Critical couplings of the well 1/(r(1 + r²)) in two dimensions, from Birman–Schwinger traces

In the continuum in two dimensions, H = −∇² − g v(r) (ħ = 1, mass ½), with v(r) = 1/(r(1 + r²)). Bound states with |m| = 1 appear at couplings g₁ < g₂ < …. Bound the first two from the sums Tₙ = Σⱼ gⱼ⁻ⁿ, then repeat for |m| = 2 and for |m| = 3.

Bounds are rounded outwards (lower ones down, upper ones up). Percentages come from the printed numbers.

At zero energy the radial function is r f, with f″ + 3f′/r = −g v f and f(0) = 1. It decays when the Jost function D(g) = f(∞) vanishes. Expanding f = Σ(−g)ⁿfₙ gives f₀ = 1 and fₙ₊₁(r) = ∫₀^r s v(s) [1 − (s/r)²] fₙ(s) ds/2, and these nested integrals were enclosed with piecewise Taylor polynomials in 2.5 s. With D = Σ(−g)ⁿdₙ:

d₁ = ∫ r v dr/2 = π/4 ≈ 0.7853982
d₂ ≈ 0.2500000, d₃ ≈ 0.04465210, d₄ ≈ 0.005166811, d₅ ≈ 0.0004210978, d₆ ≈ 0.00002555011

Decimals are shown rounded, and later steps use unrounded values. D is the determinant Π(1 − g/gⱼ) of a positive kernel, so T₁ = d₁, T₂ = d₁T₁ − 2d₂, and so on by Newton's identities:

T₂ ≈ 0.6168503 − 0.5000000 ≈ 0.1168503
T₃ ≈ 0.09177399 − 0.19634954 + 0.13395630 ≈ 0.02938075
T₄ ≈ 0.0230755875 − 0.0292125688 + 0.0350696773 − 0.0206672432 ≈ 0.008265453
T₅ ≈ 0.002411579, T₆ ≈ 0.0007132843

Positivity means Tₙ^(−1/n) < g₁ < Tₙ₋₁/Tₙ. By Bonferroni's inequalities, the first zero of D cut off at order n is a lower bound for odd n and an upper one for even n. A validated node count gives 3.34930 < g₁ < 3.34931, and brackets give each printed bound's relative error, from the middle of that interval.

n | Tₙ^(−1/n) | Tₙ₋₁/Tₙ | zero at order n
1 | 1.27 (62%) | none | 1.27 (62%)
2 | 2.92 (13%) | 6.73 (101%) | none
3 | 3.24 (3.3%) | 3.98 (19%) | 2.21 (34%)
4 | 3.316 (0.99%) | 3.56 (6.3%) | none
5 | 3.338 (0.34%) | 3.428 (2.3%) | 3.04 (9.2%)
6 | 3.3454 (0.12%) | 3.381 (0.95%) | 3.52 (5.1%)

Four traces also define a 2×2 Ritz problem, (T₁ − gT₂)(T₃ − gT₄) = (T₂ − gT₃)², or g² − 29.81250g + 91.83568 = 0. Its roots G₁ ≈ 3.4887 and G₂ ≈ 26.324 give g₁ ≤ 3.49, 1.5 times closer than T₃/T₄, and g₂ ≤ 26.4. Taking G₂⁻⁴ ≈ 2.08×10⁻⁶ out of T₄ raises that trace's bound from 3.31652 to g₁ ≥ 3.31673, which removes 0.64% of its error. Taking G₁⁻³ ≈ 0.023551 out of T₃ gives g₂ ≥ 5.55, which is 28% below the node count's g₂ ≈ 7.7232.

For |m| = 2, the kernel is [1 − (s/r)⁴]/4:
d₁ = ∫ r v dr/4 = π/8 ≈ 0.3926991
d₂ ≈ 0.06944444, d₃ ≈ 0.007442017, d₄ ≈ 0.0005480084
T₂ ≈ 0.15421257 − 0.13888889 ≈ 0.01532368
T₃ ≈ 0.006017595 − 0.02727077 + 0.02232605 ≈ 0.001072875
T₄ ≈ 0.000421317200 − 0.001064144436 + 0.002922473109 − 0.002192033537 ≈ 0.00008761234
Then g² − 93.82038g + 973.9942 = 0, so 10.33 ≤ g₁ ≤ 11.9 and, from T₃, 12.7 ≤ g₂ ≤ 82.0.

For |m| = 3, the kernel is [1 − (s/r)⁶]/6:
d₁ = ∫ r v dr/6 = π/12 ≈ 0.2617994
d₂ ≈ 0.03197531, d₃ ≈ 0.002438836, d₄ ≈ 0.0001311533
T₂ ≈ 0.068538919 − 0.063950617 ≈ 0.004588302
T₃ ≈ 0.0012012147 − 0.0083711162 + 0.0073165066 ≈ 0.0001466051
T₄ ≈ 0.000038381118 − 0.000146712378 + 0.000638485650 − 0.000524613305 ≈ 5.541085×10⁻⁶
Then g² − 197.9037g + 4408.052 = 0, so 20.6 ≤ g₁ ≤ 25.6 and, from T₄, 23.6 ≤ g₂ ≤ 173.

In these two cases node counts give g₁ ≈ 10.743 and 22.148, and g₂ ≈ 17.938 and 32.164, so g₂/g₁ goes from 2.31 to 1.67 and 1.45. Bargmann's 1/T₁ now falls short of g₁ by 76% and 83%, and T₂^(−1/2) by 25% and 33%. These intervals don't order the second |m| = 1 level and the first |m| = 3 level, which the node count puts at g ≈ 7.7232 and 22.148.